A rotor, row by row in Fourier space

(a) A particle on a ring has H = (p − 1/4)² + V on 2π-periodic functions, with p = −i d/dθ and V = −6 cos θ − cos 3θ. Enclose its lowest energy E₀.
(b) As in (a), with V = −6 cos θ − 4 cos 3θ.

Bounds are rounded outwards (lower ones down, upper ones up). Gaps and percentages come from the rounded numbers as printed.

(a) On e^(inθ), H has the diagonal dₙ = (n − 1/4)², with −3 at distance 1 and −1/2 at distance 3. For weights wₙ > 0, 2|ab| ≤ ta² + b²/t with t = wₘ/wₙ on each link shows that H ≥ E if (dₙ − E)wₙ ≥ Σ|Hₙₘ|wₘ, summed over m ≠ n, in every row. Start from w = 1 and raise the weights to the least integers that work.

For E = −5 the weights are 2, 3, 6, 9, 8, 5, 2 at n = −3, …, 3:
  n = −3: (249/16)·2 = 249/8 ≥ 3(1 + 3) + (1/2)(1 + 9) = 17
  n = −2: (161/16)·3 = 483/16 ≥ 3(2 + 6) + (1/2)(1 + 8) = 57/2
  n = −1: (105/16)·6 = 315/8 ≥ 3(3 + 9) + (1/2)(1 + 5) = 39
  n = 0: (81/16)·9 = 729/16 ≥ 3(6 + 8) + (1/2)(2 + 2) = 44
  n = 1: (89/16)·8 = 89/2 ≥ 3(9 + 5) + (1/2)(3 + 1) = 44
  n = 2: (129/16)·5 = 645/16 ≥ 3(8 + 2) + (1/2)(6 + 1) = 67/2
  n = 3: (201/16)·2 = 201/8 ≥ 3(5 + 1) + (1/2)(9 + 1) = 23
Further out w = 1, the left side is at least 305/16 and the right at most 27/2. So E₀ ≥ −5.

For E = −14/3 the weights are 3, 8, 23, 54, 82, 71, 37, 14, 5, 2 at n = −4, …, 5:
  n = −4: (1091/48)·3 = 1091/16 ≥ 3(1 + 8) + (1/2)(1 + 54) = 109/2
  n = −3: (731/48)·8 = 731/6 ≥ 3(3 + 23) + (1/2)(1 + 82) = 239/2
  n = −2: (467/48)·23 = 10741/48 ≥ 3(8 + 54) + (1/2)(1 + 71) = 222
  n = −1: (299/48)·54 = 2691/8 ≥ 3(23 + 82) + (1/2)(3 + 37) = 335
  n = 0: (227/48)·82 = 9307/24 ≥ 3(54 + 71) + (1/2)(8 + 14) = 386
  n = 1: (251/48)·71 = 17821/48 ≥ 3(82 + 37) + (1/2)(23 + 5) = 371
  n = 2: (371/48)·37 = 13727/48 ≥ 3(71 + 14) + (1/2)(54 + 2) = 283
  n = 3: (587/48)·14 = 4109/24 ≥ 3(37 + 5) + (1/2)(82 + 1) = 335/2
  n = 4: (899/48)·5 = 4495/48 ≥ 3(14 + 2) + (1/2)(71 + 1) = 84
  n = 5: (1307/48)·2 = 1307/24 ≥ 3(5 + 1) + (1/2)(37 + 1) = 37
Further out w = 1, the left side is at least 1547/48 and the right at most 24. So E₀ ≥ −14/3 > −4.667.

The amplitudes 1, 4, 9, 14, 12, 6, 2, 1 from n = −3 give E₀ ≤ [169/16 + 81 + 2025/16 + 49/4 + 81 + 441/4 + 121/4 + 225/16 − 6(4 + 36 + 126 + 168 + 72 + 12 + 2) − (14 + 48 + 54 + 28 + 12)]/(1 + 16 + 81 + 196 + 144 + 36 + 4 + 1) = −35361/7664 < −4.613.

So −4.667 ≤ E₀ ≤ −4.613, a gap of 2.3% of the zero-point energy (2.37). Numerically (uncertified) E₀ ≈ −4.6329. On the same scale the lower bounds −5.000 and −4.667 miss it by 15% and 1.4%, and the upper by 0.84%.

(b) On e^(inθ), H has the diagonal dₙ = (n − 1/4)², with −3 at distance 1 and −2 at distance 3.

For E = −13/2 the weights are 2, 4, 6, 8, 8, 5, 3, 2 at n = −3, …, 4:
  n = −3: (273/16)·2 = 273/8 ≥ 3(1 + 4) + 2(1 + 8) = 33
  n = −2: (185/16)·4 = 185/4 ≥ 3(2 + 6) + 2(1 + 8) = 42
  n = −1: (129/16)·6 = 387/8 ≥ 3(4 + 8) + 2(1 + 5) = 48
  n = 0: (105/16)·8 = 105/2 ≥ 3(6 + 8) + 2(2 + 3) = 52
  n = 1: (113/16)·8 = 113/2 ≥ 3(8 + 5) + 2(4 + 2) = 51
  n = 2: (153/16)·5 = 765/16 ≥ 3(8 + 3) + 2(6 + 1) = 47
  n = 3: (225/16)·3 = 675/16 ≥ 3(5 + 2) + 2(8 + 1) = 39
  n = 4: (329/16)·2 = 329/8 ≥ 3(3 + 1) + 2(8 + 1) = 30
Further out w = 1, the left side is at least 393/16 and the right at most 23. So E₀ ≥ −13/2 = −6.5.

For E = −49/8 the weights are 2, 4, 9, 17, 28, 37, 34, 22, 12, 6, 3 at n = −5, …, 5:
  n = −5: (539/16)·2 = 539/8 ≥ 3(1 + 4) + 2(1 + 17) = 51
  n = −4: (387/16)·4 = 387/4 ≥ 3(2 + 9) + 2(1 + 28) = 91
  n = −3: (267/16)·9 = 2403/16 ≥ 3(4 + 17) + 2(1 + 37) = 139
  n = −2: (179/16)·17 = 3043/16 ≥ 3(9 + 28) + 2(2 + 34) = 183
  n = −1: (123/16)·28 = 861/4 ≥ 3(17 + 37) + 2(4 + 22) = 214
  n = 0: (99/16)·37 = 3663/16 ≥ 3(28 + 34) + 2(9 + 12) = 228
  n = 1: (107/16)·34 = 1819/8 ≥ 3(37 + 22) + 2(17 + 6) = 223
  n = 2: (147/16)·22 = 1617/8 ≥ 3(34 + 12) + 2(28 + 3) = 200
  n = 3: (219/16)·12 = 657/4 ≥ 3(22 + 6) + 2(37 + 1) = 160
  n = 4: (323/16)·6 = 969/8 ≥ 3(12 + 3) + 2(34 + 1) = 115
  n = 5: (459/16)·3 = 1377/16 ≥ 3(6 + 1) + 2(22 + 1) = 67
Further out w = 1, the left side is at least 627/16 and the right at most 38. So E₀ ≥ −49/8 = −6.125.

The amplitudes 1, 3, 5, 9, 12, 11, 7, 4, 2, 1 from n = −4 give E₀ ≤ [289/16 + 1521/16 + 2025/16 + 2025/16 + 9 + 1089/16 + 2401/16 + 121 + 225/4 + 361/16 − 6(3 + 15 + 45 + 108 + 132 + 77 + 28 + 8 + 2) − 4(9 + 36 + 55 + 63 + 48 + 22 + 7)]/(1 + 9 + 25 + 81 + 144 + 121 + 49 + 16 + 4 + 1) = −42797/7216 < −5.930.

So −6.125 ≤ E₀ ≤ −5.930, a gap of 4.8% of the zero-point energy (4.03). Numerically (uncertified) E₀ ≈ −5.9701. On the same scale the lower bounds −6.500 and −6.125 miss it by 13% and 3.8%, and the upper by 1.0%.